The anatomy of a DQG certificate for H₂NBO, (12e, 10o)

The model geometry is planar C2v, with these bond lengths in Å: B–O 1.21; B–N 1.39; each N–H 1.01. Angles: O–B–N 180°, H1–N–B 122°. H is the Coulomb Hamiltonian of 12 electrons in the 10 natural orbitals of a ¹A₁ CASSCF/cc-pVDZ solution, with 5 inner orbitals (5 a₁) kept full. This finite model is defined by its integrals in double precision, and its lower bounds say nothing about the continuum.

Orbitals (C2v labels; main atomic weights):
1 (a₁): on O; O 2s 54%, O 2p 43%
2 (b₁): π(B–N); N 2p 85%, B 2p 14%
3 (a₁): σ(N–H); N 2p 37%, H 1s 36%
4 (b₂): σ(N–H); N 2p 60%, H 1s 35%
5 (b₁): π(B–O); O 2p 80%, B 2p 15%
6 (b₂): in-plane π(B–O); O 2p 74%, B 2p 23%
7 (b₂): in-plane π*(B–O); B 2p 63%, O 2p 22%, non-valence 12%
8 (b₁): π*(B–O, B–N); B 2p 61%, O 2p 17%, non-valence 13%
9 (a₁): σ*(N–H); H 1s 58%, N 2s 20%
10 (b₂): σ*(N–H); H 1s 57%, N 2p 35%

The determinant Φ with occupations |2222220000⟩ lies at −155.2505 hartree. E is H's lowest singlet eigenvalue, in millihartree (mEh) from there, and −E will be called the correlation energy. Which spin and symmetry blocks of the D, Q and G conditions carry the lower bound, and which squares hold its slack?

Energy bounds are rounded outwards (lower ones down, upper ones up). The gaps and percentages that follow come from the printed numbers, except the channels' shares in Φ and Ψ, which are rounded to add up to 100%.

⟨H⟩ is linear in the one- and two-electron density matrices (the moments), so its minimum under conditions that every state obeys is a lower bound, here certified in interval arithmetic. The minimizing moments are called the optimum. With annihilators a, occupations n = a†a and their total N, ⟨B†B⟩ ≥ 0 for any linear combination B of monomials aa (D), a†a† (Q) or a†a (G). For aaa (T1) or a†aa (T2), the three-electron terms cancel in ⟨B†B + BB†⟩ ≥ 0. T2′ is ⟨B†B + CC†⟩ ≥ 0, where C is of type a†aa and B adds single annihilators to it. The moments are spin-invariant, and obey the sum rules ⟨X(N − 12)⟩ = ⟨XS_z⟩ = 0 for X = 1 or a†a. So the 12 electrons form 21 singlet and 45 triplet pairs, and the 8 holes 10 and 18. The singlet operators are P(p,q) = (a_p↑a_q↓ + a_q↑a_p↓)/√2, P(p,p) = a_p↑a_p↓ and C(p,q) = (a†_p↑a_q↑ + a†_p↓a_q↓)/√2, and the triplets are represented by R(p,q) = a_p↑a_q↑ and M(p,q) = a†_p↑a_q↓. Each condition thus splits into a singlet and a triplet channel, which are matrices with a row for each operator.

Full CI (3,588 ¹A₁ functions) gives a state Ψ with the leading weights |2222220000⟩ 0.944, |2222111100⟩ 0.016, |2222202000⟩ 0.011, |2222020200⟩ 0.0076, |2211220011⟩ 0.0067, |2220220002⟩ 0.0038 and occupations 1.998, 1.997, 1.983, 1.981, 1.967, 1.959, 0.042, 0.037, 0.019, 0.018. Ψ proves E ≤ −110.943 and is numerically exact, so a lower bound's gap to that is its own slack. DQG gives E ≥ −118.75 in 0.8 s, a gap of 7.807 mEh, or 7.0% of the correlation energy.

The multipliers found write H − L = Σ w B†B, with L the bound and w ≥ 0 in mEh, up to the sum rules and the spin average. So in Φ the squares add up to −L = 118.75 mEh. These are the largest, with the leading terms of each normalized B (all such details are uncertified).
block | terms of B that annihilate Φ | its other terms | w | ⟨B†B⟩ in Φ | product
G singlet A₁ | 0.31 C(5,8) − 0.31 C(9,9) − 0.31 C(10,10) + … | −0.30 C(3,3) + 0.30 C(1,1) − 0.27 C(4,4) + 0.25 C(5,5) + 0.24 C(6,6) + … | 2340 | 0.013 | 30.4
G singlet A₁ | 0.66 C(3,9) − 0.60 C(4,10) − 0.26 C(6,7) + … | −0.09 C(10,4) + 0.09 C(9,3) − 0.08 C(1,1) + 0.07 C(3,3) + 0.07 C(4,4) + … | 1228 | 0.022 | 27.0
G singlet A₁ | 0.53 C(6,7) + 0.49 C(5,8) − 0.34 C(2,8) + … | 0.19 C(3,3) + 0.13 C(4,4) − 0.13 C(6,6) + 0.12 C(7,6) − 0.12 C(5,5) + … | 699 | 0.030 | 21.0
G triplet A₁ | 0.72 M(3,9) − 0.63 M(4,10) + 0.20 M(2,8) + … | −0.07 M(9,3) + 0.07 M(10,4) − 0.02 M(8,2) + 0.02 M(7,4) + … | 627 | 0.011 | 6.90
That is 72% of the sum.

In Ψ they add up to the gap, and the bound would be exact if every B annihilated Ψ. These are the largest there.
block | terms of B that annihilate Φ | its other terms | w | ⟨B†B⟩ in Ψ | product
G singlet A₁ | 0.31 C(5,8) − 0.31 C(9,9) − 0.31 C(10,10) + … | −0.30 C(3,3) + 0.30 C(1,1) − 0.27 C(4,4) + 0.25 C(5,5) + 0.24 C(6,6) + … | 2340 | 0.00046 | 1.08
G singlet A₁ | 0.53 C(6,7) + 0.49 C(5,8) − 0.34 C(2,8) + … | 0.19 C(3,3) + 0.13 C(4,4) − 0.13 C(6,6) + 0.12 C(7,6) − 0.12 C(5,5) + … | 699 | 0.00091 | 0.636
G singlet A₁ | 0.66 C(3,9) − 0.60 C(4,10) − 0.26 C(6,7) + … | −0.09 C(10,4) + 0.09 C(9,3) − 0.08 C(1,1) + 0.07 C(3,3) + 0.07 C(4,4) + … | 1228 | 0.00032 | 0.393
G singlet A₁ | 0.82 C(2,8) − 0.32 C(3,9) + 0.25 C(6,7) + … | 0.17 C(3,3) − 0.06 C(6,6) − 0.05 C(1,1) − 0.04 C(5,5) + 0.04 C(7,6) + … | 251 | 0.0014 | 0.351
That is 32% of the sum.

Each channel's share of those two sums, over all its squares before rounding, and the bound without it:
channel | rows | in Φ | in Ψ | E ≥ without it | factor on the gap
D singlet | 55 | 4% | 3% | −120.57 | ×1.23
D triplet | 45 | < 1% | < 1% | −118.75 | ×1.00
Q singlet | 55 | 11% | 11% | −129.62 | ×2.39
Q triplet | 45 | 1% | 15% | −121.50 | ×1.35
G singlet | 100 | 71% | 58% | −1226 | ×143
G triplet | 100 | 13% | 13% | −128.65 | ×2.27

Without the G singlet, the optimum violates G, for example on orbitals 1 [on O] and 4 [σ(N–H)]. Take B₁ = n₄↑, B₂ = n₁↑ and B₃ = n₁↓.
rounded mean of | Ψ | optimum
B₁†B₁ = n₄↑ | 0.991 | 0.545
B₂†B₂ = n₁↑ | 0.999 | 0.518
B₃†B₃ = n₁↓ | 0.999 | 0.518
B₁†B₂ = n₁↑n₄↑ | 0.990 | 0.559
B₁†B₃ = n₁↓n₄↑ | 0.990 | 0.515
B₂†B₃ = n₁↑n₁↓ | 0.999 | 0.036
For B = B₁ − B₂ − B₃, the last column gives ⟨B†B⟩ = 0.545 + 0.518 + 0.518 − 2×0.559 − 2×0.515 + 2×0.036 = −0.495, against 1.027 in Ψ.

Without the Q singlet, the optimum violates Q, for example on orbitals 6 [in-plane π(B–O)] and 7 [in-plane π*(B–O)]. Take B₁ = a†₇↑a†₇↓ and B₂ = a†₆↑a†₆↓.
rounded mean of | Ψ | optimum
B₁†B₁ = (1−n₇↑)(1−n₇↓) = 1 − n₇↑ − n₇↓ + n₇↑n₇↓ | 0.971 | 0.969
B₂†B₂ = (1−n₆↑)(1−n₆↓) = 1 − n₆↑ − n₆↓ + n₆↑n₆↓ | 0.012 | 0.008
B₁†B₂ = a₇↓a₇↑a†₆↑a†₆↓ = a†₆↑a†₆↓a₇↓a₇↑ | −0.107 | −0.122
In the last column the cross term's size exceeds the Cauchy–Schwarz limit √(0.969×0.008) = 0.088. For B = B₁ + 6B₂, ⟨B†B⟩ = 0.969 + 36×0.008 − 12×0.122 = −0.207, against 0.119 in Ψ.

Without the G triplet, the optimum violates G, for example on orbitals 6 [in-plane π(B–O)] and 7 [in-plane π*(B–O)]. Take B₁ = a†₆↑a₆↓ and B₂ = a†₇↑a₇↓.
rounded mean of | Ψ | optimum
B₁†B₁ = (1−n₆↑)n₆↓ = n₆↓ − n₆↑n₆↓ | 0.008 | 0.004
B₂†B₂ = (1−n₇↑)n₇↓ = n₇↓ − n₇↑n₇↓ | 0.008 | 0.003
B₁†B₂ = a†₆↓a₆↑a†₇↑a₇↓ = a†₆↓a†₇↑a₇↓a₆↑ | −0.008 | −0.008
In the last column the cross term's size exceeds the Cauchy–Schwarz limit √(0.004×0.003) = 0.003. For B = B₁ + B₂, ⟨B†B⟩ = 0.004 + 0.003 − 2×0.008 = −0.009, against 0.000 in Ψ.

Without the Q triplet, the optimum violates Q, for example on orbitals 2 [π(B–N)] and 8 [π*(B–O, B–N)]. For B = a†₂↑a†₈↑, B†B = (1−n₂↑)(1−n₈↑) = 1 − n₂↑ − n₈↑ + n₂↑n₈↑ has the mean 0.0003 in Ψ, but −0.0014 in that optimum.

Without the D singlet, the optimum violates D, for example on orbitals 6 [in-plane π(B–O)], 7 [in-plane π*(B–O)] and 9 [σ*(N–H)]. Take B₁ = a₆↓a₆↑, B₂ = a₇↓a₇↑ and B₃ = a₉↓a₉↑.
rounded mean of | Ψ | optimum
B₁†B₁ = n₆↑n₆↓ | 0.9713 | 0.9711
B₂†B₂ = n₇↑n₇↓ | 0.0128 | 0.0156
B₃†B₃ = n₉↑n₉↓ | 0.0053 | 0.0054
B₁†B₂ = a†₆↑a†₆↓a₇↓a₇↑ | −0.1066 | −0.1194
B₁†B₃ = a†₆↑a†₆↓a₉↓a₉↑ | −0.0008 | −0.0047
B₂†B₃ = a†₇↑a†₇↓a₉↓a₉↑ | 0.0002 | −0.0069
For B = B₁ + 6B₂ + 4B₃, the last column gives ⟨B†B⟩ = 0.9711 + 36×0.0156 + 16×0.0054 − 12×0.1194 − 8×0.0047 − 48×0.0069 = −0.1825, against 0.2409 in Ψ.

Dropping a single symmetry block of G gives these lower bounds, and factors on the gap.
symmetry | rows | singlet | triplet
A₁ | 34 | −1222 (×142) | −127.90 (×2.17)
A₂ | 24 | −121.57 (×1.36) | −118.77 (×1.00)
B₁ | 18 | −119.55 (×1.10) | −118.76 (×1.00)
B₂ | 24 | −125.94 (×1.92) | −119.50 (×1.10)

Adding three-index channels to DQG, one at a time:
added | rows | E ≥ | gap closed | seconds
T1 doublet | 330 | −114.98 | 48% | 1.8
T1 quartet | 120 | −118.11 | 8.2% | 1
T2′ doublet | 1010 | −111.412 | 94% | 10
T2′ quartet | 450 | −114.62 | 53% | 2.2
all four | 1910 | −111.412 | 94% | 14